Free energy of the Blume–Capel model on the trilayer square lattice with two types of bond

The infinite trilayer square lattice has sites A, B and C in each cell (x,y). With a bare letter meaning cell 0, the bonds of type 1 are the translates of A–A(1,0), A–A(0,1), A–B, B–C, C–C(1,0) and C–C(0,1); those of type 2 are the translates of B–B(1,0) and B–B(0,1). Each site has a spin σ = +1, 0 or −1. The Boltzmann weight has a factor (3/2)^(σᵢσⱼ) for each bond of type 1, (4/5)^(σᵢσⱼ) for each bond of type 2 and (1/2)^(σᵢ²) for each site. Z sums these weights on a box of N sites with free boundaries. Bound p = lim (ln Z)/N, which is −βf per site.

Bounds are rounded outwards (lower ones down, upper ones up). Gaps and percentages come from the printed numbers.

Give the states +, 0, − independent probabilities (1/4, 1/2, 1/4) on every site. By Gibbs–Bogoliubov, p is at least any state's entropy plus its mean log weight, here 1.0397 + (1/2) ln(1/2), so p ≥ 0.6931.

Order the sites by y, then x, then letter, and write the weight as a product of one factor W per site, which depends on that site and on a few earlier ones, its shield. Summing over the last site turns its W into a number R(shield), and so on backwards, so each site multiplies Z by between min R and max R. Moving a positive factor from some sites in one W to their translates in another leaves p unchanged, and can make R more even. Each site is numbered 0, and its shield 1, 2, … is the first k of its list, but always includes those before the semicolon, with which it interacts.
A: A(−1,0), A(0,−1); A(1,−1), B(−1,0), B(0,−1), C(−1,0), A(2,−1), C(0,−1)
B: A, B(−1,0), B(0,−1); C(−1,0), C(0,−1), B(1,−1), C(1,−1), A(1,−1)
C: B, C(−1,0), C(0,−1); C(1,−1), C(2,−1), B(1,−1), A, C(3,−1)
Shield states are listed up to reversing all spins.

With nothing moved, only the sites that interact with site 0 matter.
A: W = (3/2)^(σ₀σ₁ + σ₀σ₂) · (1/2)^(σ₀²), so R(++) = 9/8 + 1 + 2/9 = 169/72, R(+0) = R(0+) = 3/4 + 1 + 1/3 = 25/12, R(+−) = R(00) = 2×1/2 + 1 = 2.
B: W = (3/2)^(σ₀σ₁) · (4/5)^(σ₀σ₂ + σ₀σ₃) · (1/2)^(σ₀²), so R(+++) = 2.001, R(++0) = R(+0+) = 2.017, R(++−) = R(+00) = R(+−+) = 2.083, R(+0−) = R(+−0) = 2.204, R(+−−) = 1.172 + 1 + 0.213 = 2.385, R(0++) = 2.101, R(0+0) = R(00+) = 2.025, R(0+−) = R(000) = 2×0.500 + 1 = 2.000.
C: W = (3/2)^(σ₀σ₁ + σ₀σ₂ + σ₀σ₃) · (1/2)^(σ₀²), so R(+++) = 27/16 + 1 + 4/27 = 1225/432, R(++0) = R(+0+) = R(0++) = 9/8 + 1 + 2/9 = 169/72, R(+0−) = R(+−0) = R(0+−) = R(000) = 2×1/2 + 1 = 2, and otherwise R = 25/12.
Hence, rounding outwards, 2 × 2.000 × 2 ≤ e^(3p) ≤ 169/72 × 2.386 × 1225/432, and 0.693 ≤ p ≤ 0.922.

At k = 3, move factors from 2 of A to 0 of A; 1 of C to 0 of B; 2 of C to 0 of C; 3 of C to 0 of C and 1,2 of A to 0,3 of A.
A: W = (3/2)^(σ₀σ₁ + σ₀σ₂) · (1/2)^(σ₀²) · (29/28)^(σ₀² − σ₂²) · (9/8)^(σ₀σ₃ − σ₁σ₂), so R(+++) = 2.159, R(++0) = 2.056, R(++−) = 0.889 + 0.858 + 0.222 = 1.969, R(+0+) = 2.181, R(+00) = 2.122, R(+0−) = 2.079, R(+−+) = R(+−−) = 0.633 + 1.086 + 0.500 = 2.219, R(+−0) = 2.211, R(0++) = 2.106, R(0+0) = 2.049, R(0+−) = 2.007, R(00+) = 2.043, R(000) = 2.036.
B: W = (3/2)^(σ₀σ₁) · (4/5)^(σ₀σ₂ + σ₀σ₃) · (1/2)^(σ₀²) · (18/17)^(σ₀²), so R(+++) = 2.060, R(++0) = R(+0+) = 2.076, R(++−) = R(+00) = R(+−+) = 2.147, R(+0−) = R(+−0) = 2.275, R(+−−) = 1.241 + 1 + 0.226 = 2.467, R(0++) = 2.166, R(0+0) = R(00+) = 2.085, R(0+−) = R(000) = 2×0.5294 + 1 ≈ 2.059.
C: W = (3/2)^(σ₀σ₁ + σ₀σ₂ + σ₀σ₃) · (1/2)^(σ₀²) · (17/18)^(−2σ₀² + σ₁² + σ₂² + σ₃²), so R(+++) = 1.594 + 0.842 + 0.140 = 2.576, R(++0) = R(+0+) = R(0++) = 1.125 + 0.892 + 0.222 = 2.239, R(++−) = R(+−+) = R(+−−) = 0.7083 + 0.8424 + 0.3148 ≈ 1.866, R(+00) = R(0+0) = R(00+) = 0.79412 + 0.94444 + 0.35294 ≈ 2.092, R(+0−) = R(+−0) = R(0+−) = 2×0.500 + 0.892 = 1.892, R(000) = 2×0.5606 + 1 ≈ 2.121.
Hence, rounding outwards, 1.969 × 2.058 × 1.865 ≤ e^(3p) ≤ 2.220 × 2.467 × 2.577, and 0.674 ≤ p ≤ 0.883.

Next, arbitrary moved factors are optimized for each side separately, the lower one by a local search. The upper bound is then the Markov entropy decomposition, which replaces the entropy per site by that of a site given its shield. Gaps are relative to Δ = p − 0.6365, the gain over uniformly random states, which is 0.106 at the midpoint of the best bounds.
k | shield states | p ≥ | p ≤ | gap/Δ | time
2 | 33 | 0.693 | 0.828 | 127% | 0.3 s
3 | 42 | 0.705 | 0.815 | 104% | 0.2 s
4 | 123 | 0.713 | 0.778 | 61% | 0.3 s
5 | 366 | 0.729 | 0.756 | 25% | 0.6 s
6 | 1,095 | 0.732 | 0.752 | 19% | 1 s
7 | 3,282 | 0.735 | 0.749 | 13% | 5 s
8 | 9,843 | 0.7388 | 0.7461 | 6.9% | 25 s

Adding B(0,−1) for A, C(0,−1) for B and C(2,−1) for C at k = 5 divides the gap by 2.4, while adding A(1,−1) for A at k = 3 removes 19% of it. The table's lower bounds first beat the product state's at k = 3. The Bethe approximation, 0.7421, is not excluded by the bounds. At k = 5, the upper bound is 0.922 with nothing moved, 0.828 with one-site factors and 0.756 with pairs, as with all factors.

The local distribution that attains the k = 8 upper bound has, uncertified, ⟨σᵢσⱼ⟩ = 0.142 on type 1, ⟨σᵢσⱼ⟩ = −0.057 on type 2 and ⟨σᵢ²⟩ = 0.556, against 0, 0 and 0.500 in the product state. With the weight (1/2)^(σᵢ²) changed to w^(σᵢ²), the bounds on p are these.
w | product state ≥ | k = 5 ≥ | k = 5 ≤
1/5 | 0.336 | 0.3495 | 0.3554
1/3 | 0.510 | 0.535 | 0.550
2/5 | 0.587 | 0.617 | 0.636
1/2 | 0.693 | 0.729 | 0.756
3/5 | 0.788 | 0.830 | 0.863
2/3 | 0.847 | 0.893 | 0.930
4/5 | 0.959 | 1.007 | 1.051